Which solvable potential comes closest to a sum of two powers in two dimensions?

In the continuum in two dimensions, H = −∇² + V(r) (ħ = 1, mass ½), with V(r) = r³ + 4√r. With n radial nodes, bound the levels (n = 0, m = 0), (n = 0, |m| = 1), (n = 0, |m| = 2) and (n = 1, |m| = 1) by pointwise comparison with solvable potentials. Errors, in brackets, are relative to the kinetic energy.

Bounds are rounded outwards (lower ones down, upper ones up). Errors and the gap come from the printed numbers.

Let U be V plus the centrifugal term. If U − W ≥ c everywhere, min–max puts each level above c plus W's level, and U − W ≤ c puts it below. Each c is proved in interval arithmetic, for rounded parameters. Only some of the forms tried are listed. On each side the last is the best, leaving aside any that barely improves on a simpler one. Errors are measured from the middle of the node count's interval.

For n = 0, m = 0, U = r³ + 4√r − 0.25/r², and a validated node count gives 5.472 < E < 5.473, with a kinetic energy near 1.70.
- The Pöschl–Teller form, W = α²s(s − 1)/sinh²(αr) − α²b(b + 1) sech²(αr), has the level −α²(b − s − 2n)² if b > s + 2n. With α = 1.3, s = 0.5 and b = 1.56: W = −0.4225/sinh²(1.3r) − 6.749184 sech²(1.3r) and U − W ≥ 6.577, tightest at r ≈ 0 and 0.90. Adding −(1.3·1.06)² ≈ −1.899 gives E ≥ 4.67 (47%).
- The trigonometric Rosen–Morse form, W = s(s − 1)α²/sin²(αr) − bα cot(αr), has the level −b²/(2n + 2s)² + α²(n + s)² inside a wall at π/α. With α = 1.7, s = 1 and b = 1.65: W = −2.805 cot(1.7r) and U − W ≤ 4.531, tightest at r ≈ 0.36 and 1.3. Adding 1.7² − (1.65/2)² ≈ 2.2094 gives E ≤ 6.75 (75%).
The gap is 122%. This is how far the two best curves lie from U:
r | 0.11 | 0.3 | 0.63 | 1.1 | 1.5
probability inside r | 2% | 15% | 49% | 87% | 98%
Pöschl–Teller, below | 1.22 | 1.32 | 0.40 | 0.23 | 2.15
trigonometric Rosen–Morse, above | 9.04 | 0.08 | 0.20 | 0.08 | 0.54

For n = 0, |m| = 1, U = r³ + 4√r + 0.75/r², and a validated node count gives 8.8652 < E < 8.8653, with a kinetic energy near 3.32.
- The pseudoharmonic form, W = s(s − 1)/r² + b²r², has the level b(4n + 2s + 1). With s = 1.47 and b = 1.58: W = 0.6909/r² + 2.4964r² and U − W ≥ 2.5535, tightest at r ≈ 0.44 and 1.1. Adding 1.58·3.94 ≈ 6.2252 gives E ≥ 8.778 (2.6%).
- Trigonometric Rosen–Morse, with α = 1.3, s = 1.8 and b = 2.91: W = 2.4336/sin²(1.3r) − 3.783 cot(1.3r) and U − W ≤ 4.308, tightest at r ≈ 0.56 and 1.4. Adding 2.34² − (2.91/3.6)² ≈ 4.8222 gives E ≤ 9.14 (8.3%).

For n = 0, |m| = 2, U = r³ + 4√r + 3.75/r², and a validated node count gives 12.185 < E < 12.186, with a kinetic energy near 5.07.
- Pseudoharmonic, with s = 2.49 and b = 1.63: W = 3.7101/r² + 2.6569r² and U − W ≥ 2.287, tightest at r ≈ 1.4. Adding 1.63·5.98 ≈ 9.747 gives E ≥ 12.03 (3.1%).
- Trigonometric Rosen–Morse, with α = 1, s = 3.1 and b = 6.78: W = 6.51/sin²(r) − 6.78 cot(r) and U − W ≤ 3.926, tightest at r ≈ 0.91 and 1.7. Adding 3.1² − (6.78/6.2)² ≈ 8.4142 gives E ≤ 12.35 (3.2%).

For n = 1, |m| = 1, U = r³ + 4√r + 0.75/r², and a validated node count gives 15.684 < E < 15.685, with a kinetic energy near 7.15.
- Oscillator, with s = 1.5 and b = 1.85: W = 0.75/r² + 3.4225r² and U − W ≥ −0.041, tightest at r ≈ 0 and 2.1. Adding 1.85·8 ≈ 14.800 gives E ≥ 14.75 (13%).
- Pseudoharmonic, with s = 1.49 and b = 1.68: W = 0.7301/r² + 2.8224r² and U − W ≥ 1.93, tightest at r ≈ 1.5. Adding 1.68·7.98 ≈ 13.406 gives E ≥ 15.33 (5.0%).
- Trigonometric Rosen–Morse, with α = 1.1, s = 1.98 and b = 4.99: W = 2.347884/sin²(1.1r) − 5.489 cot(1.1r) and U − W ≤ 6.33, tightest at r ≈ 0.51 and 1.9. Adding 3.278² − (4.99/5.96)² ≈ 10.044 gives E ≤ 16.38 (9.7%).

By these comparisons, the step from (n = 0, |m| = 2) up to (n = 1, |m| = 1) is between 2.9 and 4.4, which proves their order.